Three qubits on a triangle with XY exchange, and two modes with anisotropic and bond coupling

With Pauli matrices X, Y, Z and untruncated oscillators a and b, in units of a's quantum,
H = 0.5(Z₁ + Z₂ + Z₃) + 0.5(X₁X₂ + Y₁Y₂ + X₁X₃ + Y₁Y₃ + X₂X₃ + Y₂Y₃) + a†a + b†b + [(0.25(X₁ + X₃) − 0.125i(Y₁ + Y₃) − 0.5X₂ + 0.25iY₂)a† + h.c.] + 0.15(X₁X₂ + Y₁Y₂ − X₂X₃ − Y₂Y₃)(b + b†).
Bound the ground energy E from below, by sums of squares and by constraints on the ground state's moments.

Bounds are rounded outwards (lower ones down, upper ones up). Gaps and percentages come from the printed numbers, unless stated otherwise.

H is real and commutes with Z₁Z₂Z₃(−1)^(a†a) and the relabelling (3 → 1, 1 → 3, b → −b). A Ritz state with up to 10 quanta gives E ≤ −2.216698, which is S ≈ 0.717 below the uncoupled level at −1.500. Dropping the squares A†A with A = 0.25(X₁ + X₃) − 0.125i(Y₁ + Y₃) − 0.5X₂ + 0.25iY₂ + a and A†A with A = 0.15(X₁X₂ + Y₁Y₂ − X₂X₃ − Y₂Y₃) + b leaves −0.55875 + 0.4375(Z₁ + Z₃) + 0.25Z₂ + 0.75(X₁X₂ + X₂X₃) + 0.5625(Y₁Y₂ + Y₂Y₃) + 0.045(Z₁Z₂ + Z₂Z₃) + 0.42X₁X₃ + 0.51375Y₁Y₃, so E ≥ −2.5741, a gap of 0.50 S.

Any other squares A†A may be dropped too, if what remains acts on the qubits alone. Letting A combine a, a†, b, b† and qubit operators of the same symmetry gives −2.3112, closing 74% of that gap. Further terms in A, the best pair first, with the runners-up in brackets:
Z₁Z₂Z₃a and Z₁Z₂Z₃a†: −2.2467, 92% closed (in their place, the pair with Z₂a would reach about −2.2524 and that with Y₁Z₂Y₃a −2.2692).
Z₂a and Z₂a†: −2.2416, 93% closed (in their place, the pair with Z₁Z₃a would reach about −2.2416 and that with Z₂b −2.2430).
Z₂b and Z₂b†: −2.2378, 94% closed (in their place, the pair with Y₁Z₂Y₃b would reach about −2.2381 and that with Z₁Z₂Z₃b −2.2382).
(i(X₁X₂Y₃a − Y₁X₂X₃a)) and (i(X₁X₂Y₃a† − Y₁X₂X₃a†)): −2.2326, 96% closed (in their place, the pair with (X₁Y₂Y₃a − Y₁Y₂X₃a) would reach about −2.2326 and that with (Z₁X₂a − X₂Z₃a) −2.2327).
Z₁Z₃a and Z₁Z₃a†: −2.2307, 96% closed (in their place, the pair with (Z₁a + Z₃a) would reach about −2.2315 and that with X₁Z₂X₃a −2.2319).

Pruned and rounded, such a certificate is H = R + Σ Qᵢⱼvᵢ†vⱼ, with Q positive semidefinite and given by its lower triangle:
v = (X₁ + X₃, i(Y₁ + Y₃), X₂, iY₂, i(Z₁Y₂ + Y₂Z₃), iZ₁Y₂Z₃, a, a†, Z₁Z₂Z₃a, Z₁Z₂Z₃a†),
Q = [0.123; −0.072, 0.05; −0.013, −0.041, 0.495; 0.033, 0.009, −0.28, 0.17; −0.014, 0.018, −0.108, 0.054, 0.034; −0.036, 0.01, 0.116, −0.073, −0.02, 0.038; 0.259, −0.112, −0.402, 0.296, 0.033, −0.165, 0.913; −0.009, 0.013, −0.098, 0.046, 0.033, −0.019, 0.022, 0.039; 0, −0.006, 0.073, −0.035, −0.024, 0.016, −0.028, −0.028, 0.024; 0, 0.006, −0.073, 0.035, 0.024, −0.016, 0.028, 0.028, −0.022, 0.024].
v = (X₁X₂ − X₂X₃, Y₁Y₂ − Y₂Y₃, b),
Q = [0.025; 0.023, 0.025; 0.15, 0.15, 1].
Expanding reproduces H's terms with oscillators, for example:
X₁a: 0.259 − 0.009 = 0.25
iY₁a: 0.112 + 0.013 = 0.125
X₂a: −0.402 − 0.098 + 0.016 − 0.016 = −0.5
iY₂a: −0.296 + 0.046 = −0.25
X₁X₂b: 0.15
Y₁Y₂b: 0.15
a†a: 0.913 + 0.039 + 0.024 + 0.024 = 1
b†b: 1
Z₁X₂a: −0.024 + 0.024 = 0
iZ₁Y₂a: −0.033 + 0.033 = 0
What remains is R = −1.28 + 0.288(Z₁ + Z₃) − 0.06Z₂ + 0.526(X₁X₂ + X₂X₃) + 0.51(Y₁Y₂ + Y₂Y₃) − 0.17(Z₁Z₂ + Z₂Z₃) + 0.304X₁X₃ + 0.45Y₁Y₃ + 0.078Z₁Z₃ + 0.036(Y₁Y₂Z₃ + Z₁Y₂Y₃) + 0.176Z₁Z₂Z₃, whose lowest eigenvalue gives E ≥ −2.351. This short version closes 62% of the first gap.

Allowing every A that is linear in the oscillators is the same as minimizing ⟨H⟩ over moments of degree 2 with all ⟨A†A⟩ ≥ 0, and gives −2.2237. An eigenstate also has ⟨[H, O]⟩ = 0, which that optimum violates. Of the most violated cases, these four gain most, with shares from unrounded bounds:
[H, Z₁X₂a] = 0.5Z₁ + 0.125X₁X₂ − 0.25iY₁X₂ + 0.25Z₁Z₂ − 0.25Z₁X₂X₃ + 0.125iZ₁X₂Y₃ − iY₁a − Z₁X₂a + iZ₁Y₂a + i(X₁X₂Y₃a − Y₁X₂X₃a − Z₁Z₂Y₃a) − 0.3i(Y₁ab + Y₁b†a) − 0.25(X₁X₂a² − X₁X₂a†a) − 0.5i(Y₁X₂a² + Y₁X₂a†a) − 0.5(Z₁Z₂a² − Z₁Z₂a†a) + 0.3i(Z₁Z₂Y₃ab + Z₁Z₂Y₃b†a) has the mean 0.11. Imposed alone, it closes 51% of what is left.
[H, Z₁X₂Z₃a] = 0.5Z₁Z₃ + 0.125(X₁X₂Z₃ + Z₁X₂X₃) − 0.25i(Y₁X₂Z₃ + Z₁X₂Y₃) + 0.25Z₁Z₂Z₃ − i(Y₁Z₃a + Z₁Y₃a) − Z₁X₂Z₃a + iZ₁Y₂Z₃a − 0.3i(Y₁Z₃ab + Y₁Z₃b†a − Z₁Y₃ab − Z₁Y₃b†a) − 0.25(X₁X₂Z₃a² − X₁X₂Z₃a†a + Z₁X₂X₃a² − Z₁X₂X₃a†a) − 0.5i(Y₁X₂Z₃a² + Y₁X₂Z₃a†a + Z₁X₂Y₃a² + Z₁X₂Y₃a†a) − 0.5(Z₁Z₂Z₃a² − Z₁Z₂Z₃a†a) has the mean −0.11. Imposed alone, it closes 41% of what is left.
[H, X₂a] = 0.5 + 0.25Z₂ − 0.25(X₁X₂ + X₂X₃) + 0.125i(Y₁X₂ + X₂Y₃) − X₂a + iY₂a − i(Y₁Z₂a + Z₂Y₃a) − 0.5(Z₂a² − Z₂a†a) − 0.3i(Y₁Z₂ab + Y₁Z₂b†a − Z₂Y₃ab − Z₂Y₃b†a) has the mean −0.075. Imposed alone, it closes 36% of what is left.
[H, X₁Z₂Z₃a] = −0.25Z₂Z₃ − 0.25X₁X₂Z₃ + 0.5iX₁Y₂Z₃ + 0.125(X₁Z₂X₃ − Z₁Z₂Z₃) − 0.25iX₁Z₂Y₃ − i(Y₂Z₃a + Z₂Y₃a) − X₁Z₂Z₃a + iY₁Z₂Z₃a − 0.3i(Y₂Z₃ab + Y₂Z₃b†a) + 0.5(X₁X₂Z₃a² − X₁X₂Z₃a†a) + i(X₁Y₂Z₃a² + X₁Y₂Z₃a†a) − 0.25(X₁Z₂X₃a² − X₁Z₂X₃a†a − Z₁Z₂Z₃a² + Z₁Z₂Z₃a†a) − 0.5i(X₁Z₂Y₃a² + X₁Z₂Y₃a†a) has the mean −0.057. Imposed alone, it closes 25% of what is left.
A ground state has ⟨O†[H, O]⟩ ≥ 0 as well, since O cannot lower its energy. The cases that limit the fourth moments are
O = a²: ⟨0.5(X₁a†²a + X₃a†²a) − 0.25i(Y₁a†²a + Y₃a†²a) − X₂a†²a + 0.5iY₂a†²a + 2a†²a²⟩ ≤ 0.
O = ab: ⟨0.25(X₁a†b†b + X₃a†b†b) − 0.125i(Y₁a†b†b + Y₃a†b†b) − 0.5X₂a†b†b + 0.25iY₂a†b†b + 0.15(X₁X₂a†b†a + Y₁Y₂a†b†a − X₂X₃a†b†a − Y₂Y₃a†b†a) + 2a†b†ab⟩ ≤ 0.
O = b²: ⟨0.3(X₁X₂b†²b + Y₁Y₂b†²b − X₂X₃b†²b − Y₂Y₃b†²b) + 2b†²b²⟩ ≤ 0.

In the table O runs over the products whose commutator fits the degree, and ⟨Oᵢ†[H, Oⱼ]⟩ is a positive matrix.
constraints | moments | lower bound | gap/S | time
degree 2: squares | 137 | −2.2237 | 0.0098 | 40 ms
and [H, O] | 137 | −2.2182 | 0.0021 | 40 ms
and O†[H, O] | 137 | −2.2181 | 0.0020 | 0.1 s
degree 4: squares alone | 595 | −2.2237 | 0.0098 | 2 s
and O†[H, O] for O = a², ab, b² | 595 | −2.21695 | 3.5e-4 | 2 s
and [H, O] | 595 | −2.216753 | 7.7e-5 | 2 s
and O†[H, O] | 595 | −2.216722* | 3.3e-5 | 30 s
*Proved, but the solver was too inaccurate to tell whether these constraints give more.
Squares of degree 4 alone gain nothing, as their quartic terms cannot cancel. The solver's residuals are bounded with the ground state's ‖aᵏψ‖ ≤ 1.5ᵏ and ‖bᵏψ‖ ≤ 0.6ᵏ, which follow from taking those powers for O. Maximizing ⟨H⟩ under the last row's constraints gives E ≤ −2.2092 with no trial state.

With ⟨H⟩ held below the Ritz bound, the sixth row encloses these moments of the equal mixture of ground states:
moment | first row's optimum (uncertified) | proved
⟨Z₁⟩ | −0.666 | [−0.6703, −0.6701]
⟨Z₂⟩ | −0.048 | [−0.0460, −0.0456]
⟨X₁X₂⟩ | −0.645 | [−0.6378, −0.6375]
⟨Y₁Y₂⟩ | −0.332 | [−0.3302, −0.3298]
⟨X₁X₃⟩ | 0.440 | [0.4324, 0.4329]
⟨Y₁Y₃⟩ | 0.030 | [0.0245, 0.0248]
⟨X₁a⟩ | −0.470 | [−0.4582, −0.4578]
⟨iY₁a⟩ | −0.033 | [−0.0189, −0.0187]
⟨X₂a⟩ | 0.655 | [0.6187, 0.6191]